Order of two Bloch levels at Γ in a rectangular lattice with plane group pg

A particle in the infinite continuum has H = −∇² + V, with

V = 0.2 C₁ − 0.5 C₂ + 0.2 C₃
C₁ = sin x sin y
C₂ = sin x cos y
C₃ = sin 2x sin y

The coordinates are the phases bᵢ·r of the cell's reciprocal basis, so ∇² = ∂x² + 2∂y², with energies in units of ħ²b₁²/2m. Reciprocal vectors G = (h, j) have integer entries, and |G|² = h² + 2j².

At Bloch vector k = (0, 0), sector A is even under (x, y) → (−x, y + π). Sector B is odd under (−x, y + π). Bound their lowest levels, E_A and E_B, and Δ = E_B − E_A.

Bounds are rounded outwards (lower ones down, upper ones up). Percentages, and bounds on Δ for this V, come from the printed numbers.

Term by term V ≥ −(0.2×1 + 0.5×1 + 0.2×1) = −0.9, and subdividing the cell proves V ≥ v = −0.567.

Sector A has symmetrized waves of kinetic energy 0, 1, 3, …, of which eleven are needed.

function | kinetic energy t | mean square
f₁ = 1 | 0 | 1
f₂ = sin x sin y | 3 | 1/4
f₃ = sin x cos y | 3 | 1/4
f₄ = cos 2x | 4 | 1/2
f₅ = sin 2x sin y | 6 | 1/4
f₆ = cos 2y | 8 | 1/2
f₇ = sin 2y | 8 | 1/2
f₈ = cos x sin 2y | 9 | 1/4
f₉ = cos 2x cos 2y | 12 | 1/4
f₁₀ = cos 2x sin 2y | 12 | 1/4
f₁₁ = cos 3x sin 2y | 17 | 1/4

C₁f₁ = f₂
C₂f₁ = f₃
C₃f₁ = f₅
Vf₁ = 0.2 f₂ − 0.5 f₃ + 0.2 f₅
C₁f₃ = (1/4) f₇ − (1/4) f₁₀
C₂f₃ = (1/4) f₁ − (1/4) f₄ + (1/4) f₆ − (1/4) f₉
C₃f₃ = (1/4) f₈ − (1/4) f₁₁
Vf₃ = −0.125 f₁ + 0.125 f₄ − 0.125 f₆ + 0.05 f₇ + 0.05 f₈ + 0.125 f₉ − 0.05 f₁₀ − 0.05 f₁₁

So f₁ has energy θ = 0, and squared couplings (after normalization) w₂ = 0.2²/4 = 0.01, w₃ = 0.5²/4 = 0.0625 and w₅ = 0.2²/4 = 0.01. Orthogonal to f₁ and f₃, H ≥ t + v ≥ 1 − 0.567 = 0.433. So E = −0.0267 is a lower bound if the Schur complement of H − E on f₁ and f₃ is nonnegative. Each other function lowers that by at most the product of its couplings over t + v − E, which leaves [[a, b], [b, c]], with
a = 0.0267 − 0.01/2.4597 − 0.01/5.4597 ≥ 0.0208
c = 0.756675 − 0.0078125/3.4597 − 0.0090625/7.4597 − 0.000625/8.4597 − (29/6400)/11.4597 − 0.000625/16.4597 ≥ 0.75269
b = −0.125
As a > 0 and ac ≥ b², E_A ≥ −0.0267. From above, f₁ + u f₃ has energy (−0.25 u + 0.75 u²)/(1 + 0.25 u²), and u = 0.17 gives E_A ≤ −0.0206.

Sector B starts at t = 1, 2, 2, …, of which ten are needed.

function | t | mean square
g₁ = sin x | 1 | 1/2
g₂ = cos y | 2 | 1/2
g₃ = sin y | 2 | 1/2
g₄ = cos x sin y | 3 | 1/4
g₅ = cos 2x cos y | 6 | 1/4
g₆ = cos 2x sin y | 6 | 1/4
g₇ = sin x sin 2y | 9 | 1/4
g₈ = sin x cos 2y | 9 | 1/4
g₉ = cos 3x sin y | 11 | 1/4
g₁₀ = sin 2x sin 2y | 12 | 1/4

C₁g₁ = (1/2) g₃ − (1/2) g₆
C₂g₁ = (1/2) g₂ − (1/2) g₅
C₃g₁ = (1/2) g₄ − (1/2) g₉
Vg₁ = −0.25 g₂ + 0.1 g₃ + 0.1 g₄ + 0.25 g₅ − 0.1 g₆ − 0.1 g₉
C₁g₂ = (1/2) g₇
C₂g₂ = (1/2) g₁ + (1/2) g₈
C₃g₂ = (1/2) g₁₀
Vg₂ = −0.25 g₁ + 0.1 g₇ − 0.25 g₈ + 0.1 g₁₀

Here θ = 1, and w₂ = 0.25² = 0.0625, w₃ = 0.1² = 0.01, w₄ = 0.1²/2 = 0.005, w₅ = 0.25²/2 = 0.03125, w₆ = 0.1²/2 = 0.005 and w₉ = 0.1²/2 = 0.005. Keeping g₁ and g₂, with E = 0.911 below 2 − 0.567:
a = 0.089 − 0.01/0.522 − 0.005/1.522 − 0.03625/4.522 − 0.005/9.522 ≥ 0.058
c = 1.089 − 0.03625/7.522 − 0.005/10.522 ≥ 1.0837
b = −0.25
As a > 0 and ac ≥ b², E_B ≥ 0.911. From above, g₁ + u g₂ has energy (1 − 0.5 u + 2 u²)/(1 + u²), and u = 0.24 gives E_B ≤ 0.941.

So far 0.9316 ≤ Δ ≤ 0.9677, which already puts A lower. Now let P project on a sector's n functions of least kinetic energy, listed above or not. Ritz's upper bound ignores the rest. Schur's lower bound keeps the couplings to them, but lowers V to −0.567 among them. Aronszajn's lowers W = V + 0.567 ≥ 0 to WP(PWP)⁻¹PW, and also bounds the second level, which Temple's inequality needs.

sector | n | Ritz (upper) | Schur | Aronszajn | Temple | (upper − best lower)/splitting | time
A | 1 | 0.000 | −0.032 | −0.030 | −0.191 | 3.2% | 4 ms
A | 4 | −0.0239 | −0.0260 | −0.0260 | −0.0346 | 0.22% | 4 ms
A | 9 | −0.025736 | −0.025760 | −0.025759 | −0.025982 | 0.0024% | 3 ms
A | 21 | −0.02575804 | −0.02575810 | −0.02575810 | −0.02575910 | 6.3×10⁻⁶% | 4 ms
B | 1 | 1.00 | 0.86 | 0.88 | 0.72 | 13% | 3 ms
B | 3 | 0.933 | 0.920 | 0.920 | 0.888 | 1.4% | 3 ms
B | 8 | 0.92309 | 0.92220 | 0.92221 | 0.91582 | 0.093% | 3 ms
B | 18 | 0.92225895 | 0.92225845 | 0.92225845 | 0.92224903 | 5.3×10⁻⁵% | 4 ms

Hence 0.94801649 ≤ Δ ≤ 0.94801705, and A is lower. Among all the levels at this k (uncertified), E_A is band 1 and E_B is band 2.

First-order perturbation theory gives Δ = 1. Second order gives 0 − 0.0725/3 − 0.01/6 ≈ −0.025833 for A, which is provably too low, by about 0.0079% of |Δ|. For B it gives 1 − 0.0725/1 − 0.005/2 − 0.03625/5 − 0.005/10 ≈ 0.917250, which is provably too low, by about 0.53% of |Δ|.

By Hellmann–Feynman, ⟨C⟩ is a level's slope in that term's amplitude. Every term has mean 0 in f₁ and g₁. The means in the converged states are uncertified, and the last column is proved.

term | mean in state A | in state B | Δ without the term
C₁ | −0.03 | −0.10 | [0.954, 0.955]
C₂ | 0.08 | 0.24 | [0.991, 0.992]
C₃ | −0.02 | −0.03 | [0.949, 0.950]